Temple and Schur bounds for V₅ as a 5-site fragment of the triangular lattice

Sites 1, 2, 5 are V⁴⁺ (s = 1/2); sites 3, 4 are V³⁺ (s = 1). H = Σ J Sᵢ·Sⱼ over 5 bonds (model values, cm⁻¹):
J = 80 on 2–3
J = 60 on 1–3, 1–4, 4–5
J = −10 on 3–4
Bound E(S), the lowest energy of total spin S, and find the ground state's spin.

Bounds are rounded outwards (lower ones down, upper ones up), and the squared elements w and the terms of Schur's sum are rounded up. Errors and differences come from the printed numbers.

With S(…) summing spins, H is H₀ = 60 S(1,5)·S₄ + 80 S₂·S₃ plus V = 60 S₁·S₃ − 10 S₃·S₄. If S(1,5), S(1,4,5) and S(2,3) have spins a, b and c, H₀ has Kambe's levels ε = −30 a(a+1) + 30 b(b+1) + 40 c(c+1) − 170. Piece by piece,
  60 S₁·S₃ ≥ −60×(1/2)×(1 + 1) = −60
  −10 S₃·S₄ ≥ −10×1×1 = −10
So V ≥ −60 − 10 = −70.

By Weyl, a sector's nth level is at least its nth ε − 70; ρ is this bound for n = 2. Its first Kambe state has ⟨H⟩ = η ≥ E, where each bond of V adds J × projection factors × the dot product of the groups it joins. V's squared elements w to other states follow from 6j symbols, and only nonzero ones are listed. Temple gives E ≥ η − Σw/(ρ − η) if η < ρ. The Schur complement gives E ≥ L if L < ρ and Σ w/(ε − 70 − L) ≤ η − L.

S = 1/2, 6 multiplets: (a, b, c) = (1, 0, 1/2) at ε = −200, (1, 1, 1/2) at −140, (0, 1, 1/2) at −80, (1, 1, 3/2) at −20, …
  η = −200 + 0 + 0 = −200, and ρ = −210.
  To (1, 1, 1/2) at −140: w = (60 + 2×10)²×2/9 < 1423
  To (0, 1, 1/2) at −80: w = 60²×1/9 = 400
  To (1, 1, 3/2) at −20: w = (60 + 2×10)²×1/9 < 711.2
  To (0, 1, 3/2) at 40: w = 60²×1/18 = 200
  Temple fails, as η ≥ ρ.
  Schur: L = −247.5 works, as 1423/37.5 + 400/97.5 + 711.2/157.5 + 200/217.5 ≤ 37.95 + 4.11 + 4.52 + 0.92 = 47.5 ≤ 47.5.

S = 3/2, 7 multiplets: (a, b, c) = (1, 1, 1/2) at ε = −140, (1, 0, 3/2) at −80, (0, 1, 1/2) at −80, (1, 1, 3/2) at −20, …
  η = −140 + 60×(1/4)×(4/3)×(1/2) − 10×(4/3)×(1/2)×(1/2) = −400/3, between −133.34 and −133.33, and ρ = −150.
  To (1, 0, 3/2) at −80: w = (60 + 2×10)²×1/18 < 355.6
  To (0, 1, 1/2) at −80: w = 60²×1/18 = 200
  To (1, 1, 3/2) at −20: w = (60 − 2×10)²×5/144 < 55.56
  To (1, 2, 1/2) at −20: w = (60 + 2×10)²×5/36 < 888.9
  To (0, 1, 3/2) at 40: w = 60²×5/72 = 250
  To (1, 2, 3/2) at 100: w = (60 + 2×10)²×5/144 < 222.3
  Temple fails, as η ≥ ρ.
  Schur: L = −172.5 works, as 355.6/22.5 + 200/22.5 + 55.56/82.5 + 888.9/82.5 + 250/142.5 + 222.3/202.5 ≤ 15.81 + 8.89 + 0.68 + 10.78 + 1.76 + 1.1 = 39.02 ≤ 39.16.

Diagonalization certifies −229.574 ≤ E(1/2) ≤ −229.573. Errors from that upper end, relative to η − E ≈ −200 + 229.573 = 29.573, with Schur and Ritz keeping the lowest Kambe states exactly:
  Weyl: ≥ −270 (137%)
  1 state: ≥ −247.5 (61%), ≤ −200 (100%)
  2 states: ≥ −236.2 (22%), ≤ −221.0 (29%)
  3 states: ≥ −230.10 (1.8%), ≤ −227.1 (8.4%)
  5 states: ≥ −229.600 (0.091%), ≤ −229.41 (0.55%)
Second-order perturbation theory, −200 − 1423/60 − 400/120 − 711.2/180 − 200/240 ≈ −231.8, is too low by 7.5% of η − E.

For other spins Weyl gives E(5/2) ≥ −90 from (1, 1, 3/2), E(7/2) ≥ 30 from (1, 2, 3/2). So S = 1/2 is lowest, by between −172.5 + 229.573 = 57.073 and −133.33 + 229.574 = 96.244 cm⁻¹.